Stability against breakup of charges (+4, −1, −1, −1, −1) of masses (5, 1, 1, 1, 1) in a plane

Five point charges move in a continuous plane, with H = Σ pᵢ²/2mᵢ + Σᵢ<ⱼ qᵢqⱼ/rᵢⱼ and ħ = 1. Particles 1 to 5 have charges +4, −1, −1, −1, −1 and masses 5, 1, 1, 1, 1. E is the bottom of the spectrum, at zero total momentum. No exclusion principle is imposed, as if identical particles were bosons or all had different internal states. Labels such as 12 name groups of particles. Is there a bound state, and by how much?

All bounds are rounded outwards (lower ones down, upper ones up). Percentages come from the printed numbers and, except the first trial function's, are rounded down.

By the HVZ theorem the continuum starts at the lowest breakup into two fragments. A trial energy proves binding only against lower bounds on those. A fragment with no attraction counts as 0, and a pair with attraction −g/r and ν = 1/mᵢ + 1/mⱼ has −2g²/ν. Triples are bounded below by a verified local energy (Barta) or by their pairs, and quadruples by a splitting into triples. Upper bounds come from Gaussians or from their own breakups. Rounded outwards:
12, 13, 14, 15: g = 4, ν = 1.2, energy [−26.667, −26.666]
123, 124, 125, 134, 135, 145: [−46.112, −46.000], at least 72% below its pair 12
1234, 1235, 1245, 1345: [−59.627, −58.974]

The breakups, up to symmetry, are:
fragments | their charges | energy
1234 + 5 | +1, −1 | [−59.627, −58.974]
123 + 45 | +2, −2 | [−46.112, −46.000]
234 + 15 | −3, +3 | [−26.667, −26.666]
2345 + 1 | −4, +4 | 0
The lowest is 1234 + 5. If the lowest breakup has oppositely charged fragments, their 1/r tail binds them. Here every breakup is of that type. So the system is bound whatever a trial function gives.

A first trial function is exp(−Σ aᵢⱼrᵢⱼ²), with a₁₂ = a₁₃ = a₁₄ = a₁₅ = 9.4 and the rest zero. Its kinetic energy is Σaν ≈ (4 × 9.4 × 1.2) ≈ 45.1. Each ⟨1/r⟩ is √(2π/Ω), where Ω is the pair's resistance in a network of conductances aᵢⱼ: Ω₁₂ = Ω₁₃ = Ω₁₄ = Ω₁₅ = 0.1064, Ω₂₃ = Ω₂₄ = Ω₂₅ = Ω₃₄ = Ω₃₅ = Ω₄₅ = 0.2128. The potential energy is −16 × 7.685 + 6 × 5.434 ≈ −90.4. The total, about −45.3, is 24% short of −59.627.

Sums of such Gaussians, symmetrized and with every aᵢⱼ locally optimized as a random search adds terms, under a growing cap on their widths, give in ball arithmetic the upper bounds U. Margins are relative, and rounded down.
Gaussians | U | margin below −59.627 | below −58.974 (no proof) | seconds
1 | −58.6 | −1.73% | −0.635% | 0.04
4 | −65.8 | 10.3% | 11.5% | 0.2
12 | −66.5 | 11.5% | 12.7% | 1.5
35 | −66.616 | 11.7% | 12.9% | 4.8
100 | −66.622 | 11.7% | 12.9% | 17
300 | −66.622 | 11.7% | 12.9% | 75

U first passes −59.627 with four Gaussians. The system is bound, by at least 6.99. A separate splitting of H into triples gives E ≥ −68.85, so the binding energy is at most 9.88.

In the last trial state (⟨1/r⟩ is rounded so as to raise the energy, and ⟨r⟩ is uncertified):
pairs | qᵢqⱼ | ⟨1/r⟩ | ⟨r⟩ | ⟨r⟩ of the pair alone
12, 13, 14, 15 | −4 | 10.423 | 0.211 | 0.150
23, 24, 25, 34, 35, 45 | +1 | 5.5879 | 0.315 | –